Temple and Schur bounds for Mn₄ as a square with coupled diagonals

Sites 1, 3 are Mn³⁺ (s = 2); sites 2, 4 are Mn⁴⁺ (s = 3/2). H = Σ J Sᵢ·Sⱼ over 6 bonds (model values, cm⁻¹):
J = 60 on 1–4, 2–3
J = 40 on 2–4
J = 20 on 1–3
J = −10 on 1–2, 3–4
Bound E(S), the lowest energy of total spin S, and find the ground state's spin.

Bounds are rounded outwards (lower ones down, upper ones up), and the squared elements w and the terms of Schur's sum are rounded up. Errors and differences come from the printed numbers.

With S(…) summing spins, H is H₀ = −10 S₁·S₂ − 10 S₃·S₄ + 40 S(1,2)·S(3,4) plus V = −20 S₁·S₃ + 20 S₁·S₄ + 20 S₂·S₃. If S(1,2) and S(3,4) have spins a and b, H₀ has Kambe's levels ε = −25 a(a+1) − 25 b(b+1) + 20 S(S+1) + 97.5. Piece by piece,
  −20 S₁·S₃ ≥ −20×2×2 = −80
  20 S₁·S₄ ≥ −20×(3/2)×(2 + 1) = −90
  20 S₂·S₃ ≥ −20×(3/2)×(2 + 1) = −90
So V ≥ −80 − 90 − 90 = −260.

By Weyl, a sector's nth level is at least its nth ε − 260; ρ is this bound for n = 2. Its first Kambe state has ⟨H⟩ = η ≥ E, where each bond of V adds J × projection factors × the dot product of the groups it joins. V's squared elements w to other states follow from 6j symbols, and only nonzero ones are listed. Temple gives E ≥ η − Σw/(ρ − η) if η < ρ. The Schur complement gives E ≥ L if L < ρ and Σ w/(ε − 260 − L) ≤ η − L.

S = 0, 4 multiplets: (a, b) = (7/2, 7/2) at ε = −690, (5/2, 5/2) at −340, (3/2, 3/2) at −90, (1/2, 1/2) at 60.
  η = −690 − 20×(4/7)×(4/7)×(−63/4) + 20×(4/7)×(3/7)×(−63/4) + 20×(3/7)×(4/7)×(−63/4) = −5190/7, between −741.429 and −741.428, and ρ = −600.
  To (5/2, 5/2) at −340: w = (−20 − 20 − 20)²×48/49 < 3527
  Temple: E ≥ −741.429 − 3527/141.428 ≥ −766.37.
  Schur: L = −763.06 works, as 3527/163.06 ≤ 21.631 ≤ 21.631.

S = 1, 10 multiplets: (a, b) = (7/2, 7/2) at ε = −650, (5/2, 7/2) at −475, (7/2, 5/2) at −475, (5/2, 5/2) at −300, …
  η = −650 − 20×(4/7)×(4/7)×(−59/4) + 20×(4/7)×(3/7)×(−59/4) + 20×(3/7)×(4/7)×(−59/4) = −34210/49, between −698.1633 and −698.1632, and ρ = −735.
  To (5/2, 7/2) at −475: w = (−4×20 + 3×20 − 4×20)²×54/2401 < 224.91
  To (7/2, 5/2) at −475: w = (−4×20 − 4×20 + 3×20)²×54/2401 < 224.91
  To (5/2, 5/2) at −300: w = (−20 − 20 − 20)²×2160/2401 < 3238.7
  Temple fails, as η ≥ ρ.
  Schur: L = −748.55 works, as 224.91/13.55 + 224.91/13.55 + 3238.7/188.55 ≤ 16.5986 + 16.5986 + 17.1769 = 50.3741 ≤ 50.3867.

S = 2, 13 multiplets: (a, b) = (7/2, 7/2) at ε = −570, (5/2, 7/2) at −395, (7/2, 5/2) at −395, (3/2, 7/2) at −270, …
  η = −570 − 20×(4/7)×(4/7)×(−51/4) + 20×(4/7)×(3/7)×(−51/4) + 20×(3/7)×(4/7)×(−51/4) = −29970/49, between −611.6327 and −611.6326, and ρ = −655.
  To (5/2, 7/2) at −395: w = (−4×20 + 3×20 − 4×20)²×150/2401 < 624.74
  To (7/2, 5/2) at −395: w = (−4×20 − 4×20 + 3×20)²×150/2401 < 624.74
  To (5/2, 5/2) at −220: w = (−20 − 20 − 20)²×1800/2401 < 2698.9
  Temple fails, as η ≥ ρ.
  Schur: L = −678.47 works, as 624.74/23.47 + 624.74/23.47 + 2698.9/198.47 ≤ 26.6187 + 26.6187 + 13.5986 = 66.836 ≤ 66.8373.

S = 3, 13 multiplets: (a, b) = (7/2, 7/2) at ε = −450, (5/2, 7/2) at −275, (7/2, 5/2) at −275, (3/2, 7/2) at −150, …
  η = −450 − 20×(4/7)×(4/7)×(−39/4) + 20×(4/7)×(3/7)×(−39/4) + 20×(3/7)×(4/7)×(−39/4) = −23610/49, between −481.8368 and −481.8367, and ρ = −535.
  To (5/2, 7/2) at −275: w = (−4×20 + 3×20 − 4×20)²×264/2401 < 1099.6
  To (7/2, 5/2) at −275: w = (−4×20 − 4×20 + 3×20)²×264/2401 < 1099.6
  To (5/2, 5/2) at −100: w = (−20 − 20 − 20)²×1320/2401 < 1979.2
  Temple fails, as η ≥ ρ.
  Schur: L = −564.95 works, as 1099.6/29.95 + 1099.6/29.95 + 1979.2/204.95 ≤ 36.7146 + 36.7146 + 9.657 = 83.0862 ≤ 83.1132.

Diagonalization certifies −750.6550 ≤ E(0) ≤ −750.6549. Errors from that upper end, relative to η − E ≈ −741.428 + 750.6549 = 9.2269, with Schur and Ritz keeping the lowest Kambe states exactly:
  Weyl: ≥ −950 (2160%)
  Temple: ≥ −766.37 (170%)
  1 state: ≥ −763.06 (134%), ≤ −741.428 (100%)
  2 states: ≥ −750.92 (2.9%), ≤ −750.29 (4.0%)
  3 states: ≥ −750.6619 (0.076%), ≤ −750.6454 (0.10%)
Second-order perturbation theory, −741.428 − 3527/350 ≈ −751.51, is too low by 9.3% of η − E.

For other spins Weyl gives E(4) ≥ −550 from (7/2, 7/2), E(5) ≥ −350 from (7/2, 7/2), E(6) ≥ −110 from (7/2, 7/2), and no less for the rest. So S = 0 is lowest, by between −748.55 + 750.6549 = 2.1049 and −698.1632 + 750.655 = 52.4918 cm⁻¹.